Ground state of 21 particles with the Yukawa repulsion exp(−0.5r)/r in a 3D harmonic trap

21 identical classical particles move in 3 dimensions, each with the energy U = ρ²/2 at distance ρ from the centre. Each of the 210 pairs adds v = exp(−0.5r)/r, with r the straight-line distance. Enclose the lowest energy E₀ over all configurations.

Bounds are rounded outwards (lower ones down, upper ones up). Gaps come from the printed bounds, and shares of the gap are rounded so that they add up.

The tangent in r² at r = 2.41 gives v ≥ 0.26145 − 0.023605r² (rounded outwards). As Σ_pairs r² ≤ 21 Σρ², each particle is left with U − 0.495705ρ² ≥ 0, and E₀ ≥ 54.9.

The best of 600 numerical descents (point group D3h), with its particles grouped by ρ, and with distances and energies from the unrounded positions:
particles | ρ | nearest r | ΣU | Σv within
1 | 0 | 1.801 | 0 | 0
20 | 1.8 to 1.82 | 1.42 to 1.43 | 32.8440 | 28.4356
Pairs between rows add 4.4595. The total, verified and rounded up, gives E₀ ≤ 65.740.

Let K(x, x′) = Σ_m K_m(ρ, ρ′) P_m(cos γ), with Legendre polynomials of the angle γ at the centre. If each K_m is a positive semidefinite form in a few functions of ρ, then Σ_ij K, with i = j included, is a sum of squares. Subtracting it and sharing the one-body terms among the pairs gives E₀ ≥ 210 min [v − 2K(x, x′) + W(x) + W(x′)] with W = [U − K(x, x)]/20. With functions adapted to the trial configuration above, a semidefinite program picks K at sampled positions, and the minimum is then bounded rigorously on small cells, and far out by the growth of U. Its dual, the relaxed optimum, is a pair distribution that no configuration need have. The table gives its (uncertified) particle count and mean ρ in zones cut midway between the rows above. Gaps are relative to 21a|v′(a)| = 12.3, with a = 1.43 the median nearest distance.
functions for m = 0, 1, … | relaxed optimum | lower bound | gap | seconds
3 1 1 1 | 1.34 at 0.81, 19.66 at 1.66 | 60.47 | 43% | 5.5
4 2 2 1 1 | 0.34 at 0.06, 20.66 at 1.75 | 64.59 | 9.3% | 6.1
5 3 2 2 2 1 1 | 1.67 at 0.5, 19.33 at 1.83 | 65.478 | 2.1% | 6.3
5 4 3 3 2 2 2 1 1 | 1.18 at 0.17, 19.82 at 1.82 | 65.635 | 0.85% | 6.6
6 5 4 3 3 3 2 2 2 1 1 0 1 | 1.14 at 0.16, 19.86 at 1.82 | 65.641 | 0.80% | 7.1

A harmonic costs nothing on a thin shell where its own sum vanishes. On the trial's largest row, the unrounded angles give Σ_ij P_m(cos γ) = 0, 0.0008, 0.04, 0.13, 0.0005, 3.75, 16.59, 99.31, 13.32, 2.33, 9.18, 12.11 for m = 1 to 12. Of the best kernel's gap of 0.099 (with shares from unrounded values), 22% is the trial's Σ_ij K, led by m = 6 (13%) and m = 4 (4%). Passing from sampled positions to whole cells loses 9%, and the rest is pairs above the minimum.

The number n of particles with ρ < 0.875 is 1 in the trial and 1.14 in the best kernel's relaxed optimum. Once n is fixed, pairs with two, one or no particles there can have separate minima. For n = 1 a new kernel gives 20 × 0.311556 + 190 × 0.312687 ≥ 65.641. One more kernel is made for n = 0 and one for n = 2 to 21 together (23 s in all), and each n takes the best bound from any kernel, the earlier ones included:
n | E, at least
0 | 65.664
1 | 65.641
2 | 65.669
3 | 65.761
4 to 21 | 65.880
Bounds above 65.740 rule out all but n = 0 to 2 for a ground state. In all, 65.641 ≤ E₀ ≤ 65.740, a gap of 0.80% against the tangent's 88%.